A Peierls distortion of the Hubbard model on the square tube at n = 1

Spin-½ electrons move on an infinite one-dimensional lattice with sites A, B, C, D, E, F, G and L in each cell. Each cell's bonds, with the far end's cell offset in brackets, are of two types:
  α (legs): A–E, B–F, C–G, D–L, E–A(1), F–B(1), G–C(1), L–D(1), with t = 1
  β (rungs): A–B, A–D, B–C, C–D, E–F, E–L, F–G, G–L, with t = 0.5
Each site has four bonds.

  H = −Σ_bonds t T_ij + Σ_sites (U/2) q_i²,

with T_ij = Σ_σ (c†_iσ c_jσ + h.c.) and q_i = n_i − 1. Here U = 4. There is n = 1 electron per site, and e is the ground-state energy per site. A static distortion multiplies t by 1 + u on A–E, C–G, F–B(1) and L–D(1), and by 1 − u on B–F, D–L, E–A(1) and G–C(1), at an elastic cost Ku² per site, with |u| ≤ 1. For which K does the minimum of Φ = e(u) + Ku² provably lie at u ≠ 0, and where?

Bounds on e, Φ and |u| are rounded outwards (lower ones down, upper ones up), and the limits on K down; a tiny safety margin can shift even round values. Gaps come from the printed numbers.

Lower bounds come from Anderson's argument. In a symmetry-averaged state equivalent terms have equal means, so one cell of H has the same mean as any cluster operator h with the same total coefficient for each type of term. That mean is at least the lowest level of h over all particle numbers. All sites are equivalent. At u ≠ 0 only the symmetries that keep the distortion count, so some types split. The coefficients are optimized on the sites A0 E0 F0 A1, and then on A0 E0 F0 A1 B1 E1 F1 B2, there with T_ij and S_i·S_j allowed on further pairs (S_i the spin at i), in 7 s a point. Sites are named by position, so B1 is site B of cell 1. Upper bounds are from matrix-product states of bond dimension up to 56. The gap between the two is given relative to the energy 0.555 that the undistorted trial state gains over uncorrelated sites, filled at random so as to minimize just the on-site terms. These have energy 0.

At u = 0, with sites numbered from 1 as listed, the coefficients on four sites round to
  h = −8(T_12 + T_24)/2 − 4 T_23 + 16 q_2².
With 0, 1, 2, … electrons the lowest levels are about 16.00, −2.58, −8.000, −8.000, −8.000, −8.000, −8.000, −2.58, 16.00. The proved minimum gives e ≥ −8.0001/8 ≥ −1.001.

At u = 0.5, the coefficients on four sites round to
  h = −6 T_12 − 2 T_24 − 4 T_23 + 2.54 q_1² + 13.46 q_2².
The levels are about 16.00, −1.10, −8.60, −8.881, −8.881, −8.881, −8.60, −1.10, 16.00. The proved minimum gives e ≥ −8.8814/8 ≥ −1.111.

The table's other lower bounds, including all those on 8 sites, come from separate certificates that are not shown. Unless stated otherwise, what follows uses the better lower bound in each row.
u | lower bound, 4 sites | lower bound, 8 sites | upper bound | gap
0 | −1.001 | −0.774 | −0.555 | 39%
0.1 | −1.004 | −0.785 | – | –
0.2 | −1.017 | −0.810 | −0.677 | 24%
0.3 | −1.038 | −0.849 | −0.740 | 20%
0.4 | −1.070 | −0.898 | −0.807 | 16%
0.5 | −1.111 | −0.956 | −0.878 | 14%
0.6 | −1.161 | −1.021 | −0.953 | 12%
0.8 | −1.286 | −1.170 | −1.113 | 10%
1 | −1.434 | −1.341 | – | –

The lattice distorts if some trial state has Φ below the lower bound at u = 0:
  u = 0.2: −0.677 is too high
  u = 0.3: −0.740 is too high
  u = 0.4: (−0.774 + 0.807)/0.4² proves it for K < 0.206
  u = 0.5: (−0.774 + 0.878)/0.5² proves it for K < 0.416
  u = 0.6: (−0.774 + 0.953)/0.6² proves it for K < 0.497
  u = 0.8: (−0.774 + 1.113)/0.8² proves it for K < 0.529
So u ≠ 0 for every K < 0.529. The bound from four sites would reach K < 0.175. If the trial energy at u = 0 were exact, the limit would be 3.050.

A symmetry reverses u, and e is concave in u since H is linear in it. So between grid points e lies above the chords of the lower bounds. At K = 0.42 the best trial state has Φ ≤ −1.113 + 0.42 × 0.8² ≤ −0.844.
range of u | slope of the chord | Φ is at least | verdict
0 to 0.1 | −0.11 | −0.781 | excluded
0.1 to 0.2 | −0.25 | −0.794 | excluded
0.2 to 0.3 | −0.39 | −0.812 | excluded
0.3 to 0.4 | −0.49 | −0.831 | excluded
0.4 to 0.5 | −0.58 | −0.851 | possible
0.5 to 0.6 | −0.65 | −0.870 | possible
0.6 to 0.8 | −0.745 | −0.902 | possible
0.8 to 1 | −0.855 | −0.921 | possible
Solving for the crossings, and rounding outwards, leaves 0.46 ≤ |u| ≤ 1.

At K = 0.29, u = 0.8 gives Φ ≤ −0.927, which leaves 0.62 ≤ |u| ≤ 1. At K = 0.8, u = 0.4 gives Φ ≤ −0.679, which leaves |u| ≤ 0.76. At K = 3, u = 0.2 gives Φ ≤ −0.557, which leaves |u| ≤ 0.32.